The ²D terms of d⁷ with contact repulsion: a test of Hund's first rule by pair counting

Seven spin-½ fermions occupy the 10 states of one l = 2 shell, without spin–orbit coupling. With n_λ the number of pairs of orbital angular momentum λ,
H = 100 n₀ + 29 n₂ + 29 n₄,
scaled and rounded from a contact repulsion. Bound E, the lowest of the two ²D terms, and compare it with the term that Hund's rules pick.

After allowing for any numerical error, bounds are rounded outwards (lower ones down, upper ones up). The percentage comes from the printed numbers.

Hund's term ⁴F occurs once and contains the determinant with m = 2, …, −2 up and m = 2, 1 down. That has n₀ = 2/5, n₁ = 21/5, n₂ = 2, n₃ = 54/5 and n₄ = 18/5, so E(⁴F) = 202.4.

Minimizing ⟨H⟩ over mean n_λ ≥ 0, under conditions that every state obeys, bounds E from below. Of the 21 pairs, spin 1/2 makes Y = n₁ + n₃ = S(S + 1)/2 + 3·7·5/8 = 27/2 triplets. L = 2 fixes X = 2 n₁ + 6 n₂ + 12 n₃ + 20 n₄ at 6 + 7·5·6 = 216. So E ≥ 217.5, at n₂ = 48/7, n₃ = 27/2 and n₄ = 9/14. The squares of the charge and spin multipoles of rank k ≤ 4 can't be negative: G_k = 7 + 2 Σ R_k n_λ ≥ 0 and G′_k = 21 + 2 (Σ_(λ odd) − 3 Σ_(λ even)) R_k n_λ ≥ 0, with the 6j symbol R_k = 5(−1)^λ{2 2 λ; 2 2 k}. The three holes form pairs too. In a channel of w = 2λ + 1 (singlet) or 3(2λ + 1) (triplet) states, reordering the operators counts h_λ = n_λ + w(1 − 2·7/10) ≥ 0 of them, so n₀ ≥ 2/5, n₁ ≥ 18/5, n₂ ≥ 2, n₃ ≥ 42/5 and n₄ ≥ 18/5. With v particles unpaired (the seniority), the quasi-spin Casimir gives n₀ = (7 − v)(5 − v)/20. The levels divide into 1 with v = 1 and 1 with v = 3, so n₀ ≤ 6/5.

Each step imposes the violated condition that raises the bound most. Only the closest runners-up are named.
1. Imposing n₀ ≥ 2/5 gives E ≥ 245.9, at n₀ = 2/5, n₂ = 44/7, n₃ = 27/2 and n₄ = 57/70. In its place, n₁ ≥ 18/5 would give no gain, n₄ ≥ 18/5 would give no gain and G₂ (which was −11) would give no gain.
2. Imposing n₁ ≥ 18/5 gains nothing, but moves the minimum to n₀ = 2/5, n₁ = 18/5, n₂ = 26/7, n₃ = 99/10 and n₄ = 237/70.
3. Imposing n₄ ≥ 18/5 gains nothing, but moves the minimum to n₀ = 2/5, n₁ = 39/10, n₂ = 7/2, n₃ = 48/5 and n₄ = 18/5.
Now all 13 hold. The linear program's multipliers give a certificate, in which no term after the first is negative in this sector. Using Σ n_λ = 21,
H = 245.9 + 71 h₀ − 29 (Y − 27/2) ≥ 245.9.

The best ²D vector in 6 determinants, with n_λ ≈ 0.40, 4.65, 2.96, 8.85, 4.14, gives E ≤ 246.0, so the linear program (2 ms) is sharp up to rounding. The sum rules alone missed by 65% of 43.6, that vector's distance to ⁴F.
So 43.5 ≤ E − E(⁴F) ≤ 43.6. The ²D terms obey Hund's first rule, as the sum rules already show.

Lower and upper bounds on the lowest term of each of these types, measured from ⁴F:
term | how many | linear program | at most
²P | 1 | 43.5 | 43.6
²D | 2 | 43.5 | 43.6
²F | 1 | 43.5 | 43.6
²G | 1 | 43.5 | 43.6
²H | 1 | 43.5 | 43.6